How much frustration a ferromagnet on a six-coordinated hexagonal net survives, J = (−1, J₂, −1)

Spins 1/2 sit on an infinite six-coordinated hexagonal net. Its 3D cell has six sites (A1 to A6), and A2(0,0,−1) is A2 shifted by (0,0,−1) cells. Each cell's 18 bonds form three symmetry classes:
class 1, J₁ = −1: A1–A2(0,0,−1), A1–A5(1,0,1), A2–A6, A3–A4(0,0,−1), A3–A6(−1,0,1), A4–A5 (making chains)
class 2, J₂ > 0: A1–A2, A1–A5(1,0,0), A2–A6(0,0,1), A3–A4, A3–A6(−1,0,0), A4–A5(0,0,1) (making chains)
class 3, J₃ = −1: A1–A4, A1–A6(0,1,0), A2–A3, A2–A5(0,−1,1), A3–A5(0,−1,0), A4–A6(0,1,1) (making chains)
H = Σ J Sᵢ·Sⱼ counts each bond once, with ħ = 1. Bound J₂*, the largest J₂ at which the fully polarized state is a ground state.

Bounds are rounded outwards (lower ones down, upper ones up), and a tiny safety margin can shift even round values. Gaps and percentages come from the printed bounds.

Let p₁, p₂, p₃ average the singlet projector Π = 1/4 − S·S by class. A cell's energy exceeds the polarized state's by 6p₁ − 6J₂p₂ + 6p₃. Three spins obey aΠ₁₂ + bΠ₂₃ ≥ Π₁₃/(1/a + 1/b) for a, b > 0, like conductances in series. The path A1–A6(0,1,0)–A4(0,0,−1)–A3–A2 spans a class-2 bond. Sharing each ferromagnetic coupling among that path's symmetry copies gives 1 to its one class-1 bond and 1/3 to each of its three class-3 bonds. So J₂* ≥ 1/(1 + 3 × 3) = 1/10.

To test a magnon, tilt the spins by small angles proportional to u = −3, 3, −3, 3, 4, 4 on A1, A2, A3, A4, A5, A6, changing sign with each step along the second or third axis. A bond's Π is then proportional to (Δu)², and by class Σ(Δu)² is 4 × 1² = 4, 2 × 6² + 4 × 7² = 268 and 4 × 1² + 2 × 6² = 76. So J₂* ≤ (4 + 76)/268 = 20/67 < 0.299.

Each of these optimized states lies below the polarized one for J₂ over its entry, by interval arithmetic.
state | J₂* ≤
one magnon, with Bloch phases (120°, 120°, 180°) per cell | 0.251
24 unentangled spins, repeated by (1,2,0) (1,0,1) (0,0,2), with p₂ = 0.49 | 0.284
one 16-site and one 8-site cluster, repeated by (1,2,0) (1,0,1) (0,0,2), with p₂ = 0.51 | 0.267
one 16-site and one 8-site cluster joined by four 4-site, two 3-site and one 2-site gate, repeated by (1,2,0) (1,0,1) (0,0,2), with p₂ = 0.52 | 0.262
A search for compact bound states of two, three or four magnons found none that beats one magnon.

Spread the coefficients of 6p₁ − 6J₂p₂ + 6p₃ over a cluster to make an operator W, perhaps with added terms whose weights cancel over equivalent places. If W ≥ 0, then summing its symmetry copies shows that no state lies below the polarized one, so J₂* ≥ J₂. Here are six of 50 clusters tried with tuned weights, each the best trade-off of bound and simplicity in its size range, except III, picked as a weaker contrast:
I, a square with two of its 16 neighbours: A1, A2, A6, A2(0,0,−1), A3, A5(0,−1,0)
II, a square with five of its 16 neighbours: A1, A2, A3, A4, A2(0,0,−1), A5(0,−1,0), A6, A3(0,0,1), A5(0,−1,1)
III, a class-1 bond with six of its ten neighbours and two further sites: A1, A2(0,0,−1), A2, A1(0,0,−1), A5(0,−1,0), A6(0,1,0), A4, A3(0,0,−1), A3, A4(0,0,−1)
IV, A1 with four of its six neighbours and six further sites: A1, A2, A5(1,0,0), A4, A6(0,1,0), A3, A3(1,1,0), A4(0,0,−1), A6(0,1,1), A1(0,0,1), A1(0,0,−1)
V, A1 with its six neighbours and six further sites: A1, A2, A5(1,0,0), A4, A6(0,1,0), A2(0,0,−1), A5(1,0,1), A3, A3(1,1,0), A4(0,0,−1), A6(0,1,1), A1(0,0,1), A1(0,0,−1)
VI, a class-3 bond with eight of its ten neighbours and four further sites: A1, A4, A2, A3, A6(0,1,0), A6(0,1,1), A5, A5(1,0,1), A1(0,0,1), A4(0,0,−1), A5(1,0,0), A5(0,0,1), A2(0,1,0), A3(1,1,0)
The table has the best J₂ at which a search by Newton's method certified each, to 0.001, with the number of free weights in brackets.
cluster | sites | equal weights | tuned weights | added pair terms | added four-site terms | gap relative to 0.251 | seconds
I | 6 | 0.099 | 0.099 (1) | none free | none free | 61% | 0.2
II | 9 | 0.129 | 0.147 (9) | 0.164 (22) | not run | 35% | 1
III | 10 | 0.099 | 0.111 (1) | 0.166 (3) | none free | 34% | 0.8
IV | 11 | 0.142 | 0.165 (5) | 0.172 (14) | not run | 31% | 2
V | 13 | 0.117 | 0.167 (7) | 0.185 (21) | not run | 26% | 9
VI | 14 | 0.119 | 0.161 (9) | 0.187 (29) | not run | 25% | 34

At J₂ = 0.16, number the sites of IV from 1 to 11 and share out these weights evenly:
Π, class 1, total 6: 2.5 over 2–10, 3–11; 3.5 over 6–8, 7–9
Π, class 2, total −0.96: −0.46 over 1–2, 1–3; −0.5 over 4–6, 5–7
Π, class 3, total 6: 2.3 over 1–4, 1–5; 0.9 over 2–6, 3–7; 2 over 4–9, 5–8; 0.8 over 8–11, 9–10
Interval Cholesky factorization proves W ≥ 0.012 outside the polarized multiplet, where it vanishes, so J₂* ≥ 0.16. The table's 0.165 comes from a separate certificate at that J₂, with the weights tuned to seven decimals.

The best lower bound is the table's entry for VI with added pair terms, whose certificate isn't printed. So 0.187 ≤ J₂* ≤ 0.251. Cluster VI closes 58% of the distance from 0.1 to 0.251. No state tried beats the single magnon's 0.251, but the bounds leave room for one.